Casimir inequalities for a spin-1 Heisenberg strip with four sites, one triangle and one square per cell

Each cell n ∈ ℤ has spins aₙ, bₙ, cₙ and dₙ of length 1 (ħ = 1), and

H = Σₙ [aₙ·bₙ + aₙ·cₙ + aₙ·dₙ + dₙ·aₙ₊₁ + bₙ·cₙ + cₙ·aₙ₊₁].

Bound the ground-state energy per cell, e, in exact rationals by adding angular momenta.

Bounds and percentage ranges are rounded outwards (lower ends down, upper ends up), but a fraction's decimal after ≈ is rounded to the nearest. The gap and percentages come from the printed bounds.

Averaged over n, let x = ⟨aₙ·bₙ⟩, y = ⟨aₙ·cₙ⟩, z = ⟨aₙ·dₙ⟩, u = ⟨dₙ·aₙ₊₁⟩, v = ⟨bₙ·cₙ⟩ and w = ⟨cₙ·aₙ₊₁⟩, so that e = x + y + z + u + v + w. A block here is two groups of spins, with one coupling inside each and one between them. The pairs in a group of total length A add up to [A(A + 1) − Σs(s + 1)]/2, and groups of lengths A ≥ B have a scalar product in [−B(A + 1), AB]. A block's lowest level is a linear inequality on the means, and a linear program combines these.

Single bonds give x ≥ −2, y ≥ −2, z ≥ −2, u ≥ −2, v ≥ −2 and w ≥ −2, so e ≥ −2 − 2 − 2 − 2 − 2 − 2 = −12.

Blocks of three spins:
- (a₁ + b₁ + c₁)² ≥ 0 puts its three pairs' sum at or above (0 − 3×2)/2, so x + y + v ≥ −3 (the last optimum had −6).
- d₁·(a₁ + a₂) ≥ −1×(2 + 1), so z + u ≥ −3 (was −4).
- a₂·(c₁ + d₂) ≥ −1×(2 + 1), so z + w ≥ −3 (was −4).
- a₂·(c₁ + d₁) ≥ −1×(2 + 1), so u + w ≥ −3 (was −4).
Then e = (x + y + v) + (1/2)(z + u) + (1/2)(z + w) + (1/2)(u + w) ≥ −3 − 3/2 − 3/2 − 3/2 = −15/2 = −7.5. An optimal point is x = −1, y = −1, z = −3/2, u = −3/2, v = −1, w = −3/2.

Blocks of four spins:
- a₂·(c₁ + d₁ + d₂) ≥ −1×(3 + 1), so z + u + w ≥ −4 (was −9/2).
Then e = (x + y + v) + (z + u + w) ≥ −3 − 4 = −7. An optimal point is x = −1, y = −1, z = −2, u = −1, v = −1, w = −1. Such blocks of five or six gain nothing in x, y, z, u, v and w alone.

All two-group blocks of up to six among seven consecutive spins (ordered a₁, b₁, c₁, d₁, a₂, …), with 24 unknowns, give e ≥ −6 from 7 inequalities, a separate certificate that is not printed.

From above, take products of blocks in which two groups at full length are coupled to their least total spin. The projection theorem gives the moments, and a bond between blocks has their product. Periods of 1 and 2 cells were searched.
- Single spins, repeated every cell: point a₁ up and b₁, c₁, d₁ down. Then x = −1, y = −1, z = −1, u = −1, v = 1 and w = −1, so e ≤ −4.
- Pairs: nothing lower was found.
- Up to five spins, repeated every two cells: couple c₁ + d₁ + d₂ (spin 3) with b₁ + a₂ (spin 2) to total spin 1, pointing down, so that, for example, ⟨b₁·c₁⟩ = −4/3, ⟨cᶻ₁⟩ = −2/3 and ⟨bᶻ₁⟩ = 1/2; couple b₂ + a₃ (spin 2) with c₂ to total spin 1, pointing up, so that, for example, ⟨b₂·c₂⟩ = −3/2, ⟨bᶻ₂⟩ = 3/4 and ⟨cᶻ₂⟩ = −1/2. Then x = 3/8, y = (−1/2 − 1/4)/2 = −3/8, z = (−1/2 − 4/3)/2 = −11/12, u = (−4/3 − 1/2)/2 = −11/12, v = (−4/3 − 3/2)/2 = −17/12 and w = (−4/3 − 3/2)/2 = −17/12, so e ≤ −14/3 ≈ −4.6667.

Numerically, locally translation-invariant density matrices on 7 spins certify e ≥ −5.750 (0.3 s for the best cluster tried), and a matrix-product state of bond dimension 32 certifies e ≤ −5.652 (0.9 s). The gap between the rational bounds −6 (from all two-group blocks) and −14/3 is 1.33, about 24% of |e| ≈ 5.652. By the numerical bounds, the rational lower bound's own error is 18 to 27% of that gap.

The matrix-product state has x = −0.576, y = −0.698, z = −1.192, u = −1.189, v = −0.917 and w = −1.081 (uncertified). Its excess over −7 is the sum of each inequality's slack times its multiplier:

inequality | slack | multiplier | product
x + y + v ≥ −3 | 0.809 | 1 | 0.809
z + u + w ≥ −4 | 0.538 | 1 | 0.538

These products, from the rounded means, add up to 1.347.

With coupling J on the w bonds, e = x + y + z + u + v + Jw. Leaving out the uncoupled pairs, the inequalities above give:

J | optimal x, y, z, u, v, w | e ≥
0 to 1 | −1, −1, −1, −2, −1, −1 | −6 − J
1 to 4 | −1, −1, −1, −1, −1, −2 | −5 − 2J